Onsager's bound for 38 ions in a round harmonic trap

38 classical point ions move in three dimensions, each of charge q = 1. A pair at distance r has the energy qq′/r, and the trap gives each particle ρ²/2, where ρ is its distance from the centre. Enclose the lowest energy E₀.

Bounds are rounded outwards (lower ones down, upper ones up). Gaps come from the printed bounds.

Onsager's idea is to smear each charge over a ball of radius a. By Newton's theorem that can only lower the repulsions, and it adds the self-energy 3q²/(5a). The result is a charged fluid, whose energy is convex in its density, so it can't lie below the fluid's equilibrium.

The fluid. A layer that encloses the charge y balances at ρ³ = y, and adds (3/2)(y²)^(1/3) per unit charge, whose integral is 0.9(y⁵)^(1/3). Here y runs from 0 to 38, so ρ runs from 0 to 3.362 and the energy is 386.558.

Smearing also raises a particle's trap energy by (3/10)qa². The two costs are least at a³ = q, when the ball has the fluid's density, and then total 0.9q²/a. So a = 1, and with the unrounded a each particle costs 0.9. Subtracting 34.200 gives E₀ ≥ 352.358.

The best of 300 numerical descents gives 352.358 ≤ E₀ ≤ 352.969. Its particles lie at these ρ:
fluid | crystal | 2a | median distance to the nearest particle
0.00–3.36 | 6 at 1.20, 32 at 2.58–2.73 | 2.00 | 1.66

Overlapping balls account for 13.1% of the gap (uncertified, from unrounded values): 138 pairs within 2.00, the closest at 1.63. The rest is the smeared crystal's energy above the fluid's. Relative to the correlation energy, 33.59, by which the crystal undercuts the 386.558 of the fluid, the gap is 1.8%. Other shapes, each at its best size, do no better:
smearing | lower bound | gap
hollow spheres | 350.65 | 6.9%
Gaussian clouds | 351.19 | 5.3%

By the virial theorem the trap holds a third of E₀, so in any ground state its energy is between 117.452 and 117.657, and the root-mean-square ρ between 2.4862 and 2.4885.